Torsional levels of 1,1-dichloro-2-iodoethane

Let φ be the I–C–C–H dihedral angle of 1,1-dichloro-2-iodoethane (SMILES ClC(Cl)CI). In cm⁻¹, on 2π-periodic functions,

H = −(d/dφ)F(d/dφ) + V, F = 0.403 − 0.011 cos φ − 0.106 cos 2φ + 0.028 cos 3φ + 0.017 cos 4φ,
V = 1323 − 573 cos φ − 343 cos 2φ + 1137 cos 3φ + 10 cos 4φ + 21 cos 5φ.

V was fitted to MP2/def2-TZVP energies along a relaxed scan (rms error 10 cm⁻¹), and F to the inverse reduced moment of inertia; the rounded numbers define H. Let E₀ < E₁ < … be the levels whose states are even in φ. Bound the ground level E₀ and the spacings above it, and find what they prove about the shape of 1,1-dichloro-2-iodoethane. All claims are about this model, not about experiment.

Bounds, including derived ones, the tabulated min U and any figure marked "at least" or "at most", are rounded outwards (lower ones down, upper ones up). Percentages come from the printed numbers.

Between 0° and 180°, V peaks at 0° (1575.0) and 120° (2902.6). The well at 53° has V = 0.890 and V″ = 9690.80, so its harmonic quantum is √(2·0.384581·9690.80) = 86.335 and its harmonic ground level 44.058. The well at 180° has V = 405.000 and V″ = 11397.0, so its harmonic quantum is √(2·0.297000·11397.0) = 82.279 and its harmonic ground level 446.140.

For any S(φ), Barta's inequality with exp S gives E₀ ≥ min U, where U = V − (FS′)′ − FS′². A cosine series S makes U a polynomial in cos φ, whose minimum is checked by Sturm's theorem.

S = 49 cos φ − 20 cos 2φ gives U ≈ 421.8 + 266.8 cos φ + 314.6 cos 2φ + 184.5 cos 3φ + 284.2 cos 4φ + 153.2 cos 5φ − 61.7 cos 6φ − 5.5 cos 7φ + 6.8 cos 8φ, with the minima 20.5 at 53°, 34.0 at 119° and 367 at 180°.

S = −7.004 cos φ + 11.52 cos 2φ − 14.64 cos 3φ gives a U with the minima 41.38 at 52°, 41.46 at 65° and 42.08 at 155°.

S = 34.004 cos φ − 18.9255 cos 2φ − 0.444 cos 3φ − 4.867 cos 4φ gives a U with the minima 43.442 at 49°, 43.444 at 57° and 43.474 at 157°.

cosines in S | best min U found | distance to the upper bound 43.933522, relative to the zero-point energy 43.0 | time
1 | 0.8 | 100% | 60 ms
2 | 20.4 | 55% | 100 ms
3 | 41.3 | 6.1% | 200 ms
4 | 43.44 | 1.1% | 200 ms
6 | 43.915 | 0.043% | 400 ms
8 | 43.9284 | 0.012% | 800 ms
12 | 43.933471 | 0.00012% | 1.3 s

Excited levels need another argument. Keep cos mφ for m ≤ M. Within the omitted waves H ≥ 0.297m², and only the first 5 of them couple back, so a finite matrix bounds every level from below. That floor passes E₅ only from m ≈ √(446.1/0.297) = 38.8. The upper ends are Ritz values, and the results after this table use M = 72. Rows that would repeat the one above are left out.

M | E₀ | E₅ | time
12 | [−322, 75] | [96, 1038] | 10 ms
24 | [−186, 45] | [232, 499] | 20 ms
36 | [36.9, 44.0] | [255, 447] | 40 ms
48 | [43.933520, 43.933523] | [380, 447] | 50 ms
60 | [43.933521, 43.933522] | [446.110583, 446.110584] | 70 ms

In this table Barta's bound with 4 cosines is passed at M = 48. The lowest harmonic level, 44.058, is too high by at least 0.12.

With E₁ in [129.3600, 129.3601], the spacing E₁ − E₀ is 85.426 to 85.427. The same truncation works in the other sector, where the bounds are subtracted before rounding. Among sin mφ, the lowest level is at most 2×10⁻⁸ above E₀. E₀ is about 1531.1 below the lowest peak, at 0°.

Which levels belong to the well at 180°? A Ritz vector's residual, over the certified distance to the neighbouring levels, bounds the error in any probability (Davis–Kahan), here by 5×10⁻⁶. The weights from 120° to 180°, with its symmetric images, are:

level | energy | weight
E₀ | [43.933521, 43.933522] | ≤ 0.001
E₁ | [129.3600, 129.3601] | ≤ 0.001
E₂ | [213.8638, 213.8639] | ≤ 0.001
E₃ | [297.4211, 297.4212] | ≤ 0.001
E₄ | [380.0054, 380.0055] | ≤ 0.001
E₅ | [446.110583, 446.110584] | ≥ 0.999

So E₅ is the first of these levels to lie mostly in that range, and it is below the well's rim, 2902.6. That conformer of 1,1-dichloro-2-iodoethane is 402.17 to 402.18 cm⁻¹ above the ground level. Against the well at 53°, the minima alone would say 404.11, and the harmonic levels 402.08.

Gaps and ratios use the printed bounds unless stated. Intermediate decimals and uncertified values are each rounded from full precision, but the harmonic levels and the differences between wells use the printed ones.